Which orbitals give the best lower bound from a few operators: two C–C π bonds and one C–H σ bond of cis-hex-3-ene-1,5-diyne with its C6–H10 bond stretched to 2.55 Å

cis-hex-3-ene-1,5-diyne (C₆H₄, SMILES C#C/C=C\C#C, with its heavy atoms numbered from the left), with its C6–H10 bond stretched from 1.05 to 2.55 Å. Bond lengths in Å: C3–C4 1.34; C5–C6 1.20. We keep 6 electrons in 6 delocalized RHF/6-31G orbitals, named by their main parts, and freeze the other 34. Filled in the mean field: 1 = π(C3–C4) + π(C5–C6), 2 = σ(C6–H10), 3 = π(C3–C4) − π(C5–C6). Empty: 4 = σ*(C6–H10), 5 = π*(C3–C4) − π*(C5–C6), 6 = π*(C3–C4) + π*(C5–C6).

Let a_p and b_p remove an up and a down electron from orbital p, and E_pq = a_p†a_q + b_p†b_q. Then H = Σ h_pq E_pq + ½ Σ (pq|rs) (E_pq E_rs − δ_qr E_ps) is defined by these rounded integrals, with h_pq = h_qp and (pq|rs) = (qp|rs) = (rs|pq). Any others are set to zero. That can drop small repulsion integrals, apart from their mean field, which we add to h. With that and the rounding, this H is only a model of the active space. Energies are in millihartree.
h11 = −1771, h22 = −1720, h33 = −1658, h44 = −1507, h55 = −1391, h66 = −1374, h13 = 179, h15 = 35, h16 = 15, h24 = −317, h35 = 140, h36 = −13, h56 = 179
(11|11) = 361, (11|22) = 203, (11|33) = 329, (11|44) = 184, (11|55) = 337, (11|66) = 373, (22|22) = 445, (22|33) = 228, (22|44) = 439, (22|55) = 205, (22|66) = 256, (33|33) = 330, (33|44) = 204, (33|55) = 332, (33|66) = 346, (44|44) = 497, (44|55) = 185, (44|66) = 229, (55|55) = 365, (55|66) = 344, (66|66) = 421
(12|12) = 6, (13|13) = 116, (14|14) = 4, (15|15) = 74, (16|16) = 66, (23|23) = 12, (24|24) = 184, (25|25) = 12, (26|26) = 17, (34|34) = 7, (35|35) = 83, (36|36) = 73, (45|45) = 8, (46|46) = 11, (56|56) = 118
(11|13) = −6, (11|15) = −43, (11|16) = 13, (11|24) = 63, (11|35) = −4, (11|36) = −46, (11|56) = 4, (22|13) = −85, (22|15) = 31, (22|16) = −29, (22|24) = 52, (22|35) = −73, (22|36) = 50, (22|56) = −96, (33|13) = −11, (33|15) = 5, (33|16) = 7, (33|24) = 76, (33|36) = −2, (33|56) = −7, (44|13) = −73, (44|15) = 26, (44|16) = −23, (44|24) = −37, (44|35) = −61, (44|36) = 41, (44|56) = −81, (55|13) = 34, (55|16) = −3, (55|24) = 67, (55|35) = 22, (55|36) = −3, (55|56) = 38, (66|13) = −50, (66|15) = −41, (66|16) = 16, (66|24) = 92, (66|35) = −30, (66|36) = −42, (66|56) = −40
(12|14) = 4, (12|23) = −8, (12|25) = 8, (12|26) = −9, (12|34) = −6, (12|45) = 6, (12|46) = −7, (13|15) = −3, (13|16) = −20, (13|24) = −42, (13|35) = 57, (13|36) = −8, (13|56) = 111, (14|23) = −6, (14|25) = 6, (14|26) = −6, (14|34) = −5, (14|45) = 5, (14|46) = −5, (15|24) = 18, (15|35) = 19, (15|36) = 67, (15|56) = −14, (16|24) = −16, (16|35) = 45, (16|36) = −22, (16|56) = −17, (23|25) = −12, (23|26) = 13, (23|34) = 9, (23|45) = −9, (23|46) = 10, (24|35) = −37, (24|36) = 27, (24|56) = −49, (25|26) = −14, (25|34) = −8, (25|45) = 10, (25|46) = −11, (26|34) = 9, (26|45) = −11, (26|46) = 14, (34|45) = −7, (34|46) = 8, (35|36) = −4, (35|56) = 56, (36|56) = −20, (45|46) = −9

E₀ is the lowest energy of this finite-basis H for 6 electrons with total spin 0. ⟨H⟩ is linear in the moments γ_pq = ⟨E_pq⟩ and Γ(pq|rs) = ⟨E_pq E_rs⟩ − δ_qr γ_ps, the spin-free one- and two-electron reduced density matrices (RDMs). As H is real, we can take the state to be real, with γ_pq = γ_qp and Γ(pq|rs) = Γ(rs|pq) = Γ(qp|sr). Minimizing ⟨H⟩ over all values of the moments that meet a chosen set of necessary conditions is a semidefinite program, and gives a lower bound (the variational 2-RDM method, or bootstrap).

Our operators are the excitations E_pq, the triplet excitations M_pq = √6 b_p†a_q, the singlet pairs S_pq = b_q a_p + b_p a_q, the triplet pairs T_pq = √6 a_q a_p, the hole pairs S† and T†, and c_p = √2 a_p and c†. The square roots only clear fractions. Averaging a state over all directions of its spin leaves γ and Γ unchanged, so we always do so, for trial states too. Then γ and Γ determine the averages of our operators' products. Normal ordering gives
⟨M_pq†M_rs⟩ = 3δ_pr γ_qs − Γ(qp|rs) − 2Γ(qs|rp)
⟨S_pq†S_rs⟩ = Γ(pr|qs) + Γ(ps|qr)
⟨T_pq†T_rs⟩ = Γ(pr|qs) − Γ(ps|qr)
For holes, add 2δ_pq w_rs + 2δ_rs w_pq − δ_ps w_rq − δ_rq w_ps to each Γ(pq|rs), where w = δ − γ.

The N-representability conditions that we impose are:
- Sum rules, two for the number of electrons and one for the total spin: Σ γ_pp = 6, Σ_r Γ(pq|rr) = 5γ_pq and Σ_r Γ(pr|rq) = −γ_pq.
- Box bounds: 0 ≤ γ_pp ≤ 2, 0 ≤ Γ(pp|qq) ≤ 4, and any other γ is within ±1 and Γ within ±2.
- ⟨A†A⟩ ≥ 0 for each single operator A above.
- The square O†O has ⟨O†O⟩ ≥ 0 for every real combination O of the operators in a chosen basis, so that their moment matrix ⟨A†B⟩ is positive semidefinite. It has a block for each type of operator, and the constant 1 counts as type E. Complete blocks give the P (S, T), Q (S†, T†) and G (E, M) conditions.

This H is small enough to diagonalize, so we do that first. To make a trial state, we take the main kets of the exact lowest state, and optimize and round their amplitudes. This trial state, which we don't normalize, gives an upper bound. In its kets, pq creates the singlet pair a_p†b_q† + a_q†b_p†, and pp creates a_p†b_p†.
ψ = 100|11 22 33⟩ − 48|11 33 44⟩ − 16|11 22 55⟩ − 11|11 24 33⟩ + 9|13 22 56⟩ + 8|11 44 55⟩ − 8|22 33 55⟩ − 7|22 33 66⟩ − 6|11 22 66⟩ − 5|11 23 45⟩ + 4|13 22 55⟩ − 4|13 44 56⟩ + 4|33 44 55⟩ + 3|11 23 46⟩ + 3|11 44 66⟩ − 3|13 22 66⟩ + 3|22 55 66⟩ + 3|33 44 66⟩ − 2|11 22 35⟩ + 2|11 24 55⟩ + 2|12 33 45⟩ − 2|12 33 46⟩ − 2|13 44 55⟩ + 2|16 22 35⟩ + |11 22 56⟩ + |12 46 55⟩ − |13 24 56⟩ + |13 44 66⟩ − |16 35 44⟩ − |44 55 66⟩
Its energy is U ≈ −6535.825, and its correlation energy, counted from its first ket, is 146. The orbitals hold 1.95, 1.61, 1.90, 0.39, 0.10 and 0.05 electrons. By the gap we mean U minus the lower bound, and by a gain or loss a rise or fall of the lower bound. We also solve with complete blocks beforehand, and use that bound and E₀ to judge our progress and decide when to stop.

We start with these operators in the basis:
Complete blocks: E, S
The bound is then −6563.23.

A complete block is the same condition in any orbitals, but a few operators are not, and nor are the box bounds. We add up to 17 operators in these orbitals, and then start again in localized orbitals that span the same space. To set that budget, we made a first run in each set of orbitals, not shown here. Each could go past 15 operators while its gap was still large, but had to stop once it had 27 or more. They added 18 and 17 respectively. We took the smallest number, but at least 15. At each step we look for single operators or small groups that would rule out the current minimizer, and shortlist them, mainly by cheap estimates that use ψ. We try each candidate by solving again, and keep the one that raises the bound most per operator. Those that we show or work through are picked afterwards: the winner, and a sample that favours large gains and violations. Choices are made before rounding, and ties or very near ties are broken arbitrarily. Gains, losses and computed bounds follow from the rounded gaps, so a very small gain or loss shows as zero. Moments, matrix entries, weights and other diagnostics are each rounded from unrounded values, so they can disagree in the last digits, or show as zero when small. Numbers are computed in floating point unless they are called proved. Proved bounds are rounded outwards, and the windows between them come from the printed numbers, as do percentages. By the minimizer we mean the optimal moments, taken near their analytic centre if they aren't unique.

The dual solution is a certificate: it writes ⟨H⟩ as the bound plus nonnegative terms, such as weighted squares. A term's slack is its value in ψ, so the slacks add up to the gap and show where the bound, or ψ, falls short. In a tight certificate, an operator's square can therefore have a large weight only if the operator nearly annihilates ψ. A certificate's split into squares isn't unique, so squares that we quote in different places can come from different splits. If a square averages to −v at the minimizer, forcing it up to zero should raise the bound by about kv²/2, where k is its stiffness. A new operator often gains more than that, since it allows other squares too. One extra solve gives the stiffness of every square: 1/k = gᵀ(∇²Φ)⁻¹g, where g is the gradient of that average with respect to the independent moments, and Φ = −μ Σ log det is the interior-point solver's barrier, summed over the blocks and scalar inequalities, at the central path's point with μ = gap/200.

Step 1. The gap is 27.40. We try 12 candidates, and show 7.
(a) The minimizer has Γ(33|33) = 1.652 (1.86 in ψ), γ33 = 1.826, γ55 = 0.10, Γ(35|35) = −0.32 and Γ(55|55) = 0.09. For O = S33† + 0.2 S55†,
⟨O†O⟩ = [4 − 4γ33 + 2Γ(33|33)] + 0.04[4 − 4γ55 + 2Γ(55|55)] + 0.8Γ(35|35) = 0.000 + 0.151 − 0.256 = −0.105, against 0.022 in ψ.
Adding S33† and S55† would give the enlarged matrix the lowest eigenvalue −0.10, whose eigenvector's square has stiffness 250, which suggests a gain of 1.3. They gain 1.12.
(b) The minimizer has Γ(11|55) = 0.07 (0.14 in ψ) and Γ(33|66) = 0.016 (0.049 in ψ). For A = T36, B = T15 and C = T35,
⟨A†A⟩ = Γ(33|66) − Γ(36|63) = 0.02
⟨A†B⟩ = Γ(13|56) − Γ(16|53) = −0.10, ⟨B†B⟩ = Γ(11|55) − Γ(15|51) = 0.10
⟨A†C⟩ = Γ(33|56) − Γ(35|63) = −0.04, ⟨B†C⟩ = Γ(13|55) − Γ(15|53) = −0.04, ⟨C†C⟩ = Γ(33|55) − Γ(35|53) = 0.04
So O = A + 0.7B + 0.6C has ⟨O†O⟩ = −0.14, against 0.024 in ψ.
Adding T15, T35 and T36 would give eigenvalue −0.074 and stiffness 520, so we expect 1.4. They gain 2.28.
(c) The minimizer has Γ(12|12) = 0.10 (0.00 in ψ; coefficient 6 in ⟨H⟩), Γ(22|22) = 1.52 (1.58 in ψ), Γ(11|11) = 1.83 (1.92 in ψ), γ11 = 1.91, γ22 = 1.615, γ44 = 0.49, Γ(14|14) = 0.01, Γ(24|24) = −0.71 and Γ(44|44) = 0.38. For O = S22† − 0.8 S11† + 0.5 S44†,
⟨O†O⟩ = [4 − 4γ22 + 2Γ(22|22)] + 0.64[4 − 4γ11 + 2Γ(11|11)] + 0.25[4 − 4γ44 + 2Γ(44|44)] − 3.2Γ(12|12) + 2Γ(24|24) − 1.6Γ(14|14) = 0.58 + 0.01 + 0.70 − 0.32 − 1.42 − 0.02 = −0.47, against 0.030 in ψ.
Adding S11†, S22† and S44† would give eigenvalue −0.24 and stiffness 9.0, so we expect 0.26. They gain 0.64.
Gains from other candidates: M13, M56 and M65 → 3.20; M55, M56 and M65 → 6.00; S11†, S24† and S33† → 0.40; S22† and S24† → 0.90.
We keep M55, M56 and M65. The new certificate has M65 in the square of M56 + 0.46 M55 + 0.35 M65, with weight 42.

Step 2. The gap is 21.40. We try 24 candidates, and show 8.
Slack in each block or other part of the certificate, leaving out any that rounds to zero: single operators 1.7, E 14.4, M 0.8, S 4.5.
(a) The minimizer has Γ(12|12) = 0.10 (0.00 in ψ; coefficient 6 in ⟨H⟩) and γ24 = −0.03 (−0.09 in ψ; coefficient −634 in ⟨H⟩). For A = S22†, B = S11†, C = S24† and D = S44†,
⟨A†A⟩ = 4 − 4γ22 + 2Γ(22|22) = 0.56
⟨A†B⟩ = 2Γ(12|12) = 0.20, ⟨B†B⟩ = 4 − 4γ11 + 2Γ(11|11) = 0.03
⟨A†C⟩ = −2γ24 + 2Γ(22|24) = −0.21, ⟨B†C⟩ = 2Γ(12|14) = 0.13, ⟨C†C⟩ = 2 − γ22 − γ44 + Γ(22|44) + Γ(24|42) = 0.02
⟨A†D⟩ = 2Γ(24|24) = −1.40, ⟨B†D⟩ = 2Γ(14|14) = 0.04, ⟨C†D⟩ = −2γ24 + 2Γ(24|44) = 0.30, ⟨D†D⟩ = 4 − 4γ44 + 2Γ(44|44) = 2.74
So O = A − 0.9B + 0.6C + 0.4D has ⟨O†O⟩ = −0.73, against 0.041 in ψ.
Adding S11†, S22†, S24† and S44† would give eigenvalue −0.32 and stiffness 8.1, so we expect 0.41. They gain 3.31.
(b) The minimizer has Γ(66|66) = 0.058 (0.02 in ψ), Γ(55|55) = 0.114 (0.07 in ψ), Γ(55|66) = 0.072 (0.03 in ψ), γ55 = 0.118, γ66 = 0.058 and Γ(56|65) = −0.009. For O = M66 + 0.9 M55,
⟨O†O⟩ = [3γ66 − 3Γ(66|66)] + 0.81[3γ55 − 3Γ(55|55)] − 1.8[Γ(55|66) + 2Γ(56|65)] = 0.000 + 0.010 − 0.097 = −0.087, against 0.043 in ψ.
Adding M66 would give eigenvalue −0.050 and stiffness 320, so we expect 0.40. It gains 0.40.
Gains from other candidates: S11†, S22† and S44† → 0.88; S22† and S24† → 1.26; S22† and S44† → 0.77; S33† and S55† → 1.05; T16, T24, T35 and T36 → 0.19; T16 and T35 → 0.05.
We keep S11†, S22†, S24† and S44†. To see why S22† and S44† go together, note that S22†|11 33 44⟩ = S44†|11 22 33⟩. These kets have amplitudes −48 and 100 in ψ, so they cancel in S22† + 0.48 S44†. Its square averages to 0.0011 in ψ, against 0.72 for S22† alone. The new certificate has S44† in the square of S24† + 0.57 S22† + 0.17 S44† + …, with weight 41.

Step 3. The gap is 18.09. We try 48 candidates, and show 11.
(a) The minimizer has Γ(22|55) = 0.078 (0.16 in ψ), Γ(55|55) = 0.107 (0.07 in ψ), γ22 = 1.609, γ55 = 0.117, Γ(22|22) = 1.588 and Γ(25|52) = −0.075. For O = M55 − 0.8 M22,
⟨O†O⟩ = [3γ55 − 3Γ(55|55)] + 0.64[3γ22 − 3Γ(22|22)] + 1.6[Γ(22|55) + 2Γ(25|52)] = 0.030 + 0.040 − 0.115 = −0.045, against 0.16 in ψ.
Adding M22 would give eigenvalue −0.033 and stiffness 120, so we expect 0.07. It gains 0.13.
(b) The minimizer has Γ(66|66) = 0.061 (0.02 in ψ), Γ(55|66) = 0.071 (0.03 in ψ), γ66 = 0.061 and Γ(56|65) = −0.003. For O = M66 + 0.8 M55,
⟨O†O⟩ = [3γ66 − 3Γ(66|66)] + 0.64[3γ55 − 3Γ(55|55)] − 1.6[Γ(55|66) + 2Γ(56|65)] = 0.000 + 0.019 − 0.104 = −0.085, against 0.040 in ψ.
Adding M66 would give eigenvalue −0.053 and stiffness 290, so we expect 0.41. It gains 0.48.
(c) The minimizer has γ33 = 1.86 (1.90 in ψ). For A = M13 and B = M56,
⟨A†A⟩ = 3γ33 − 2Γ(11|33) − Γ(13|31) = 0
⟨A†B⟩ = −Γ(13|65) − 2Γ(15|63) = −0.048, ⟨B†B⟩ = 3γ66 − 2Γ(55|66) − Γ(56|65) = 0.04
So O = A + 0.6B has ⟨O†O⟩ = −0.043, against 0.076 in ψ.
Adding M13 would give eigenvalue −0.034 and stiffness 160, so we expect 0.09. It gains 0.39.
Gains from other candidates: M22 and M66 → 0.84; S13† → 0.08; S33† → 0.20; S36† → 0.02; T15, T16 and T35 → 0.16; T16 and T35 → 0.04; T13†, T24† and T35† → 0.13; T24† and T35† → 0.03.
We keep M66. The new certificate has M66 in the square of M66 + 0.77 M55 − 0.05 M56 + …, with weight 10.

Step 4. The gap is 17.61. We try 46 candidates.
Terms with most slack, taking at most one from each block: the square of E26 + 0.88 E46 − 0.8 E25 − 0.67 E45 + … with weight 19 has 3.0; the square of S66 + 0.76 S55 − 0.28 S56 − 0.25 S36 + … with weight 42 has 1.8; the square of M56 + 0.38 M65 + 0.35 M55 − 0.17 M66 with weight 40 has 0.9.
The off-diagonal moments that lower the minimizer's energy most, relative to ψ, are Γ(15|36) = −0.28 (−0.21 in ψ; coefficient 134 in ⟨H⟩), Γ(11|36) = 0.11 (0.01 in ψ; coefficient −92 in ⟨H⟩) and Γ(16|16) = −0.25 (−0.13 in ψ; coefficient 66 in ⟨H⟩).
As a check, we then solve for each operator not yet in block M, with these gains: M11 → 0.20; M12 → 0.00; M13 → 0.48; M14 → 0.00; M15 → 0.04; M16 → 0.05; M21 → 0.00; M22 → 0.36; M23 → 0.00; M24 → 0.02; M25 → 0.00; M26 → 0.00; M31 → 0.14; M32 → 0.00; M33 → 0.05; M34 → 0.00; M35 → 0.01; M36 → 0.09; M41 → 0.00; M42 → 0.01; M43 → 0.00; M44 → 0.08; M45 → 0.00; M46 → 0.00; M51 → 0.03; M52 → 0.00; M53 → 0.06; M54 → 0.00; M61 → 0.02; M62 → 0.00; M63 → 0.07; M64 → 0.00.
The best of these is also the best of our candidates. We keep M13. Since M13 puts an electron into the nearly full orbital 1, it nearly annihilates ψ, and its square averages to only 0.070 there. The new certificate has M13 in the square of M66 − 0.95 M56 − 0.83 M13 + 0.29 M55 + …, with weight 8.5, and its cross terms with M13 supply 8.2 of the coefficient 38 of Γ(15|53) in ⟨H⟩.

With 9 operators added, the bound is −6552.96 and the gap is 17.13. We stop here, after trying one more step and undoing it, because its best candidate, M15, M16, M35, M36, M51, M53, M61 and M63, found by adding many operators at once and pruning them, would gain 1.58, which is only 0.20 per operator.

The sum-of-squares certificate for the conditions that we chose, rounded to rational numbers and verified in exact arithmetic, proves E₀ ≥ −6552.96. These are some of its main squares:
weight | operator | slack
159 | E44 + 0.89 E22 − 0.54 E24 − 2.04 + … | 0.8
93 | E13 + 0.9 E56 + 0.62 E35 − 1.11 + … | 0.9
27 | S44 + 0.43 S22 − 0.41 S24 + 0.04 S35 + … | 0.1
The sum E22 + E44 counts the electrons in σ(C6–H10) and σ*(C6–H10) together, and that number fluctuates much less than its parts: its variance is 0 in ψ, against 0.60 for E44 alone.
Since E13 puts an electron into the nearly full orbital 1, it nearly annihilates ψ, and its square averages to only 0.077 there.
Note that S44|11 33 44⟩ = S22|11 22 33⟩. These kets have amplitudes −48 and 100 in ψ, so they cancel in S44 + 0.48 S22. Its square averages to 0.0011 in ψ, against 0.72 for S44 alone.

With the trial state, we have proved −6552.96 ≤ E₀ ≤ −6535.82, a window of 17.14, or 12% of ψ's correlation energy. Our earlier diagonalization gave E₀ ≈ −6538.89, so the lower bound is off by 14.07 and the upper by 3.07.

Now take localized orbitals. In terms of the first set of orbitals χ, they are:
1 = σ(C6–H10) ≈ χ2
2 = π(C3–C4) ≈ 0.70χ1 + 0.71χ3
3 = π(C5–C6) ≈ 0.71χ1 − 0.70χ3
4 = σ*(C6–H10) ≈ χ4
5 = π*(C3–C4) ≈ 0.81χ5 + 0.58χ6
6 = π*(C5–C6) ≈ −0.58χ5 + 0.81χ6
The integrals are rounded afresh, so E₀ may change a little:
h11 = −1721, h22 = −1536, h33 = −1893, h44 = −1507, h55 = −1216, h66 = −1549, h14 = −318, h23 = −56, h25 = 101, h26 = −71, h35 = −47, h36 = 59, h56 = 65
(11|11) = 445, (11|22) = 130, (11|33) = 301, (11|44) = 439, (11|55) = 132, (11|66) = 329, (22|22) = 437, (22|33) = 221, (22|44) = 121, (22|55) = 452, (22|66) = 226, (33|33) = 470, (33|44) = 267, (33|55) = 230, (33|66) = 479, (44|44) = 497, (44|55) = 123, (44|66) = 291, (55|55) = 490, (55|66) = 236, (66|66) = 511
(13|13) = 17, (14|14) = 184, (16|16) = 29, (23|23) = 8, (25|25) = 132, (26|26) = 14, (34|34) = 10, (35|35) = 15, (36|36) = 136, (46|46) = 18, (56|56) = 10
(11|14) = 52, (11|23) = −13, (11|25) = −15, (11|26) = 30, (11|35) = 27, (11|36) = −88, (11|56) = −7, (22|14) = 27, (22|23) = 11, (22|25) = 2, (22|26) = −38, (22|35) = −36, (22|36) = 44, (22|56) = 7, (33|14) = 112, (33|23) = 5, (33|25) = −38, (33|26) = 38, (33|35) = 43, (33|36) = 9, (33|56) = 16, (44|14) = −37, (44|23) = −10, (44|25) = −13, (44|26) = 25, (44|35) = 23, (44|36) = −73, (44|56) = −5, (55|14) = 29, (55|23) = 12, (55|25) = −3, (55|26) = −40, (55|35) = −39, (55|36) = 48, (55|56) = 10, (66|14) = 130, (66|23) = 4, (66|25) = −39, (66|26) = 41, (66|35) = 44, (66|56) = 16
(12|13) = −3, (12|16) = 4, (12|34) = −2, (12|46) = 3, (13|15) = 2, (13|16) = −21, (13|24) = −2, (13|34) = 13, (13|45) = 2, (13|46) = −16, (14|23) = −7, (14|25) = −6, (14|26) = 15, (14|35) = 14, (14|36) = −47, (14|56) = −4, (15|16) = −2, (15|34) = 2, (15|46) = −2, (16|24) = 3, (16|34) = −15, (16|45) = −2, (16|46) = 23, (23|25) = −23, (23|35) = −2, (23|36) = 23, (23|56) = 7, (24|34) = −2, (24|46) = 3, (25|26) = −7, (25|35) = −2, (25|36) = −10, (25|56) = −26, (26|35) = 12, (26|36) = −6, (34|46) = −12, (35|36) = −4, (35|56) = 2, (36|56) = 24

As before, we first diagonalize H, solve with complete blocks, and make a trial state:
ψ = 100|11 22 33⟩ − 49|22 33 44⟩ − 18|11 33 55⟩ − 17|11 22 66⟩ − 11|14 22 33⟩ + 9|33 44 55⟩ + 8|22 44 66⟩ − 7|13 22 46⟩ − 3|11 26 35⟩ + 3|11 33 56⟩ + 3|11 55 66⟩ − 2|11 22 36⟩ + 2|11 22 56⟩ − 2|11 23 66⟩ + 2|13 22 45⟩ − 2|14 22 36⟩ + 2|14 22 66⟩ + 2|14 33 55⟩ − 2|44 55 66⟩ − |11 23 55⟩ + |12 33 46⟩ + |13 46 55⟩ + |26 35 44⟩ − |33 44 56⟩
Its energy is U ≈ −6536.238, and its correlation energy, counted from its first ket, is 146. The orbitals hold 1.59, 1.93, 1.93, 0.41, 0.07 and 0.07 electrons.

With the same starting basis, the bound is −6560.77.

Step 1. The gap is 24.53. We try 12 candidates, and show 6.
(a) The minimizer has Γ(14|41) = −0.147 (0.01 in ψ; coefficient 184 in ⟨H⟩), γ44 = 0.531 (0.41 in ψ), γ14 = −0.018 (−0.09 in ψ; coefficient −636 in ⟨H⟩), γ11 = 1.617, Γ(11|11) = 1.51, Γ(11|14) = −0.127 and Γ(11|44) = 0.298. For O = S14† + 0.3 S11†,
⟨O†O⟩ = [2 − γ11 − γ44 + Γ(11|44) + Γ(14|41)] + 0.09[4 − 4γ11 + 2Γ(11|11)] + 0.6[2Γ(11|14) − 2γ14] = 0.003 + 0.050 − 0.131 = −0.078, against 0.0066 in ψ.
Adding S11† and S14† would give eigenvalue −0.072 and stiffness 720, so we expect 1.9. They gain 1.60.
(b) The minimizer has Γ(33|33) = 1.65 (1.91 in ψ) and Γ(13|43) = −0.09 (0.00 in ψ; coefficient 26 in ⟨H⟩). For A = S33†, B = S14† and C = S66†,
⟨A†A⟩ = 4 − 4γ33 + 2Γ(33|33) = 0.03
⟨A†B⟩ = 2Γ(13|43) = −0.19, ⟨B†B⟩ = 2 − γ11 − γ44 + Γ(11|44) + Γ(14|41) = 0.00
⟨A†C⟩ = 2Γ(36|36) = −0.74, ⟨B†C⟩ = 2Γ(16|46) = 0.03, ⟨C†C⟩ = 4 − 4γ66 + 2Γ(66|66) = 3.82
So O = A + 0.7B + 0.2C has ⟨O†O⟩ = −0.37, against 0.026 in ψ.
Adding S14†, S33† and S66† would give eigenvalue −0.24 and stiffness 30, so we expect 0.86. They gain 1.07.
(c) The minimizer has Γ(55|55) = 0.087 (0.063 in ψ), γ56 = −0.042 (−0.019 in ψ; coefficient 130 in ⟨H⟩), γ55 = 0.087, γ66 = 0.090, Γ(55|56) = −0.017, Γ(55|66) = 0.07 and Γ(56|65) = −0.04. For O = M55 + 0.4 M56,
⟨O†O⟩ = [3γ55 − 3Γ(55|55)] + 0.16[3γ66 − 2Γ(55|66) − Γ(56|65)] + 0.8[3γ56 − 3Γ(55|56)] = 0.000 + 0.027 − 0.060 = −0.033, against 0.028 in ψ.
Adding M55 and M56 would give eigenvalue −0.029 and stiffness 1000, so we expect 0.42. They gain 0.92.
Gains from other candidates: S14† and S23† → 0.24; S14†, S23† and S33† → 0.48; S33† and S66† → 0.77.
We keep S11† and S14†. Note that S14†|14 22 33⟩ = −S11†|22 33 44⟩. These kets have amplitudes −11 and −49 in ψ, so they cancel in S14† + 0.22 S11†. Its square averages to 0.0024 in ψ, against 0.040 for S14† alone. The new certificate has S11† in the square of S14† + 0.36 S11†, with weight 41, and its cross terms with S11† supply 60 of the coefficient 104 of Γ(11|14) in ⟨H⟩.

Step 2. The gap is 22.93. We try 17 candidates, and show 8.
Terms with most slack: the square of E36 + 0.94 E55 + 0.92 E22 − 1.29 + … with weight 99 has 3.4; the square of S66 + 0.35 S55 + 0.29 S35 + 0.28 S36 + … with weight 47 has 1.8.
(a) The minimizer has Γ(55|55) = 0.087 (0.063 in ψ), γ56 = −0.044 (−0.019 in ψ; coefficient 130 in ⟨H⟩), γ55 = 0.087, γ66 = 0.096, Γ(55|56) = −0.017, Γ(55|66) = 0.07 and Γ(56|65) = −0.04. For O = M55 + 0.4 M56,
⟨O†O⟩ = [3γ55 − 3Γ(55|55)] + 0.16[3γ66 − 2Γ(55|66) − Γ(56|65)] + 0.8[3γ56 − 3Γ(55|56)] = 0.000 + 0.030 − 0.065 = −0.035, against 0.028 in ψ.
Adding M55 and M56 would give eigenvalue −0.029 and stiffness 1100, so we expect 0.46. They gain 0.98.
(b) The minimizer has Γ(22|56) = −0.047 (−0.018 in ψ; coefficient 14 in ⟨H⟩), Γ(25|62) = 0.026 (0.010 in ψ; coefficient −14 in ⟨H⟩), Γ(25|52) = 0.004 (−0.003 in ψ; coefficient 132 in ⟨H⟩), Γ(22|55) = 0.013, Γ(22|66) = 0.10 and Γ(26|62) = −0.06. For O = T25 + 0.4 T26,
⟨O†O⟩ = [Γ(22|55) − Γ(25|52)] + 0.16[Γ(22|66) − Γ(26|62)] + 0.8[Γ(22|56) − Γ(25|62)] = 0.009 + 0.026 − 0.058 = −0.023, against 0.019 in ψ.
Adding T25 and T26 would give eigenvalue −0.019 and stiffness 1600, so we expect 0.29. They gain 0.41.
(c) The minimizer has γ11 = 1.628 (1.595 in ψ), Γ(11|11) = 1.50 (1.56 in ψ), γ44 = 0.45 (0.41 in ψ), Γ(14|14) = −0.73 and Γ(44|44) = 0.38. For O = S11† + 0.5 S44†,
⟨O†O⟩ = [4 − 4γ11 + 2Γ(11|11)] + 0.25[4 − 4γ44 + 2Γ(44|44)] + 2Γ(14|14) = 0.49 + 0.74 − 1.46 = −0.23, against 0.003 in ψ.
Adding S44† would give eigenvalue −0.20 and stiffness 100, so we expect 2.0. It gains 1.98.
Gains from other candidates: M36, M41 and M63 → 1.23; M65 and M66 → 0.67; S22† → 0.01; S23† → 0.21; S33† → 0.16.
We keep S44†, which puts a singlet pair into σ*(C6–H10). Note that S11†|22 33 44⟩ = S44†|11 22 33⟩. These kets have amplitudes −49 and 100 in ψ, so they cancel in S11† + 0.49 S44†. Its square averages to 0.0023 in ψ, against 0.75 for S11† alone. The new certificate has S44† in the square of S14† + 0.56 S11† + 0.17 S44†, with weight 40.

Step 3. The gap is 20.95. We try 15 candidates, and show 9.
(a) The minimizer has γ56 = −0.046 (−0.019 in ψ; coefficient 130 in ⟨H⟩) and Γ(56|65) = −0.04 (0.00 in ψ; coefficient 10 in ⟨H⟩). For A = M55, B = M66, C = M65 and D = M56,
⟨A†A⟩ = 3γ55 − 3Γ(55|55) = 0
⟨A†B⟩ = −Γ(55|66) − 2Γ(56|65) = 0.016, ⟨B†B⟩ = 3γ66 − 3Γ(66|66) = 0
⟨A†C⟩ = −3Γ(55|56) = 0.05, ⟨B†C⟩ = 3γ56 − 3Γ(56|66) = −0.09, ⟨C†C⟩ = 3γ55 − 2Γ(55|66) − Γ(56|65) = 0.16
⟨A†D⟩ = 3γ56 − 3Γ(55|56) = −0.09, ⟨B†D⟩ = −3Γ(56|66) = 0.05, ⟨C†D⟩ = −3Γ(56|56) = 0.00, ⟨D†D⟩ = 3γ66 − 2Γ(55|66) − Γ(56|65) = 0.19
So O = A − B − 0.6C + 0.5D has ⟨O†O⟩ = −0.23, against 0.076 in ψ.
Adding M55, M56, M65 and M66 would give eigenvalue −0.088 and stiffness 570, so we expect 2.2. They gain 3.28.
(b) The minimizer has Γ(25|25) = −0.41 (−0.35 in ψ; coefficient 132 in ⟨H⟩) and Γ(26|35) = −0.20 (−0.11 in ψ; coefficient 24 in ⟨H⟩). For A = M25, B = M52 and C = M63,
⟨A†A⟩ = 3γ55 − 2Γ(22|55) − Γ(25|52) = 0.225
⟨A†B⟩ = −3Γ(25|25) = 1.22, ⟨B†B⟩ = 3γ22 − 2Γ(22|55) − Γ(25|52) = 5.68
⟨A†C⟩ = −Γ(25|36) − 2Γ(26|35) = 0.36, ⟨B†C⟩ = −2Γ(23|65) − Γ(25|63) = 0.08, ⟨C†C⟩ = 3γ33 − 2Γ(33|66) − Γ(36|63) = 5.54
So O = A − 0.2B − 0.1C has ⟨O†O⟩ = −0.049, against 0.041 in ψ.
Adding M25, M52 and M63 would give eigenvalue −0.055 and stiffness 600, so we expect 0.91. They gain 1.42.
Gains from other candidates: M36, M41 and M63 → 1.61; M55 and M56 → 1.14; S23† → 0.20; S33† → 0.26; S33† and S66† → 0.47; S36† → 0.04; T35 and T36 → 0.57.
We keep M55, M56, M65 and M66. The new certificate has M56 in the square of M55 − 0.43 M66 − 0.31 M65 + 0.31 M56, with weight 45, and its cross terms with M56 supply 83 of the coefficient 130 of γ56 in ⟨H⟩.

Step 4. The gap is 17.67. We try 48 candidates, and show 7.
Off the diagonal, the energy is lowered most by Γ(36|36) = −0.39 (−0.32 in ψ; coefficient 136 in ⟨H⟩), γ14 = −0.076 (−0.088 in ψ; coefficient −636 in ⟨H⟩), Γ(14|36) = 0.13 (0.05 in ψ; coefficient −94 in ⟨H⟩) and γ26 = 0.04 (0.00 in ψ; coefficient −142 in ⟨H⟩).
Gains from some candidates: M11 → 0.39; M11 and M14 → 0.65; M36 → 0.12; M44 → 0.08; S33† → 0.31; S33† and S66† → 0.44; T14, T35 and T36 → 0.06.
A larger group can help where its members can't. So when progress is slow, we may also add many of a block's operators at once, and repeatedly drop those that the certificate needs least. Of the groups along the way that are small enough for one step (never over 14) and keep over 15% of the gain that the pruning starts with, we take the one that gains most per operator. Blocks that are hardly violated or lack fewer than four operators are left out. A dash means that the operators added gain too little to be worth pruning, or that pruning left no such group.
block | lowest eigenvalue if complete | missing operators | gain from all | group left by pruning | its gain | per operator
M | −0.28 | 32 | 4.84 | M25, M36, M41, M52, M63 | 1.86 | 0.37
S† | −0.20 | 18 | 1.95 | S33†, S66† | 0.44 | 0.22
T | −0.030 | 15 | 0.23 | – | – | –
T† | −0.079 | 15 | 0.40 | – | – | –
We keep M11, which flips the spin in σ(C6–H10).

In tables, O combines the new operators, and perhaps some already in the basis, so that its square has a negative average at the minimizer.

Steps 5 to 7, showing only what we keep:
step | gap | add | O | ⟨O†O⟩ | in ψ | gain
5 | 17.28 | M14, M36, M41, M63 | M36 − 0.8 M14 + 0.5 M41 − 0.3 M63 | −0.56 | 0.11 | 1.62
6 | 15.66 | S33† | S14† + 0.8 S33† | −0.15 | 0.11 | 0.35
7 | 15.31 | M25, M33, M35, M52 | M25 + 0.7 M36 + 0.5 M35 − 0.4 M33 − 0.2 M52 − 0.2 M63 | −0.18 | 0.059 | 1.44

With 17 operators added, the bound is −6550.11 and the gap is 13.87.

The sum-of-squares certificate for the conditions that we chose, rounded to rational numbers and verified in exact arithmetic, proves E₀ ≥ −6550.11. These are some of its main squares:
weight | operator | slack
238 | E55 + E22 − 0.27 E35 − 2.31 + … | 1.5
151 | E44 + 0.89 E11 − 0.53 E14 − 2.01 + … | 0.6
14 | S11† + 0.49 S44† + … | 0.03

With the trial state, we have proved −6550.11 ≤ E₀ ≤ −6536.23, a window of 13.88, or 10% of ψ's correlation energy. Our earlier diagonalization gave E₀ ≈ −6539.09, so the lower bound is off by 11.02 and the upper by 2.86.

Each set of orbitals has its own trial state, and complete blocks would leave them gaps of 10.61 and 10.60. So to compare them, we give how far each gap is above that:
operators added, at most | delocalized orbitals | localized orbitals
0 | 16.79 | 13.93
3 | 10.79 | 10.35
7 | 7.48 | 7.07
10 | 6.52 | 6.68
14 | 6.52 | 4.71
17 | 6.52 | 3.27
The search in delocalized orbitals stopped at 9 operators, so its column can't improve beyond that.